A lower bound from overlapping impurity models for an eight-site piece of the triangular lattice in the attractive Hubbard model

The sites, with one orbital each, lie on a triangular grid:

   1
 2   3   4   5
       6   7
         8

The 12 nearest-neighbour bonds are 1–2–3–4–5, 6–7–8, 1–3, 3–6, 4–6, 4–7, 5–7 and 6–8. The Hamiltonian is H = −t Σ hᵢⱼ + U Σ nᵢ↑nᵢ↓, where hᵢⱼ = Σσ (c†ᵢσ cⱼσ + h.c.) hops along a bond. Here t = 1 and U = −2, so energies are in units of t.

We bound E₀, the lowest energy of this finite lattice model with four electrons, by writing H as small impurity models plus free electrons.

Bounds are rounded outwards (lower ones down, upper ones up, after a tiny safety margin that can shift even round values). Gaps and their percentages come from the printed numbers.

The one-electron levels are −3.338, −1.885, −0.618, 0, 1, 1.378, 1.618 and 1.845, so four free electrons close a shell below a gap of 1.267. The best determinant found gives −11.5720 and a Lanczos vector of spin 0 over 784 determinants gives E₀ ≤ −11.8105. The difference, 0.2385, serves as the correlation energy.

Let P be the spin-summed density matrix of free electrons at a temperature τ. For τ = 0.2, the best of seven tried for single sites, the chemical potential is −1.26 and the occupations, each rounded from its full value, are over 1.99, 1.92, 0.08 and under 0.01 (×5). In P, site i is tied to just one other orbital, its bath fᵢ ∝ Σ Pᵢⱼcⱼ over j ≠ i. Since −2n↑n↓ = −(n − 1)² − (n − 1), we take from H, for each site, the two-orbital piece −(nᵢ − 1)² − vΣσ(c†ᵢσfᵢσ + h.c.) + a(nᵢ − 1) + b(Σσ f†ᵢσfᵢσ − 1), with fᵢ normalized. What remains has no interaction, and the lowest energies of all the parts add up to a lower bound, although the fᵢ overlap. A piece's lowest energy is taken over all electron numbers. Below, fᵢ is row i of 100P, rounded and without its smallest entries, for the first of the equivalent sites; v, a and b are tuned; and the slack is the piece's mean in the symmetry-averaged trial state less its bound.

sites | fᵢ ∝ | v | a | b | energy ≥ | slack
1, 2 | 60c₃ + 59c₂ − 19c₇ − 13c₅ − 13c₈ + 6c₄ + 6c₆ | 0.64 | 0.6 | 0.33 | −1.9301 | 0.009
3 | 60c₁ + 60c₂ + 28c₄ + 28c₆ + 5c₇ | 0.6 | 0.47 | 0.34 | −1.8145 | 0.027
4, 6 | 48c₇ + 45c₆ + 32c₅ + 28c₃ + 28c₈ + 6c₁ + 6c₂ | 0.6 | 0.3 | −0.06 | −1.9013 | 0.027
5, 8 | 39c₇ + 32c₄ + 28c₆ + 22c₈ − 13c₁ − 13c₂ | 0.33 | 0.35 | 0.09 | −1.4505 | 0.014
7 | 48c₄ + 48c₆ + 39c₅ + 39c₈ − 19c₁ − 19c₂ + 5c₃ | 0.61 | 0.53 | 0.32 | −1.8543 | 0.028

The 8 pieces add up to at least −14.2326. H's one-body matrix less theirs has eigenvalues e = −2.093, −1.263, −1.261, −1.255, −0.599, 0.366, 0.476 and 0.748, and the remainder is Σ e(n − 1) over those orbitals, plus (U/2)(4 − 8) = 4. With 4 electrons Σ e(n − 1) is at least −1.831, so E₀ ≥ 4 − 1.831 − 14.2326 = −12.0636. The 8 pieces' slacks add up to 0.155, which is 61% of the 0.2531 between this and the upper bound. The pieces take so much hopping that the gap at the Fermi level shrinks from 1.267 to almost nothing in the remainder.

With P unrounded, τ sets how far the baths reach. A piece can also be a bond with its baths (orthogonalized to it and each other), any one-body terms and tuned shares of U. Each bound is found and verified in about 0.1 s for sites and 1.0 s for bonds, and gaps are shares of the correlation energy.

τ | neighbours' share of Σ Pᵢⱼ², i ≠ j | E₀ ≥ from 8 sites | gap | E₀ ≥ from 12 bonds | gap
0.1 | 86% | −12.0511 | 101% | −11.8787 | 29%
0.2 | 87% | −12.0456 | 99% | −11.8797 | 29%
0.3 | 89% | −12.0511 | 101% | −11.8790 | 29%
0.5 | 93% | −12.1012 | 122% | −11.8740 | 27%
0.7 | 95% | −12.1621 | 147% | −11.8799 | 29%
1 | 97% | −12.2348 | 178% | −11.8928 | 35%
2 | 99% | −12.2912 | 202% | −11.9219 | 47%

At τ = 0.5, the 18 connected triples with their baths (up to six orbitals, 46 s) give E₀ ≥ −11.8269, a gap of 6.9%. Without baths, the bounds and gaps are −14.4466 (1105%) for sites, −12.9980 (498%) for bonds, −12.4427 (265%) for triples and −12.1279 (133%) for connected sets of four. At best, −11.8269 ≤ E₀ ≤ −11.8105. At other U, the best of those temperatures give:

U | best determinant | E₀ ≤ | τ | E₀ ≥ from sites | gap | τ | E₀ ≥ from bonds | gap
−0.5 | −10.7247 | −10.7386 | 0.1 | −10.7512 | 91% | 0.1 | −10.7429 | 31%
−1 | −11.0050 | −11.0620 | 0.1 | −11.1158 | 94% | 0.1 | −11.0786 | 29%
−4 | −12.816 | −13.754 | 1 | −14.516 | 81% | 0.7 | −13.944 | 20%
−8 | −18.285 | −19.303 | 2 | −20.279 | 96% | 2 | −19.621 | 31%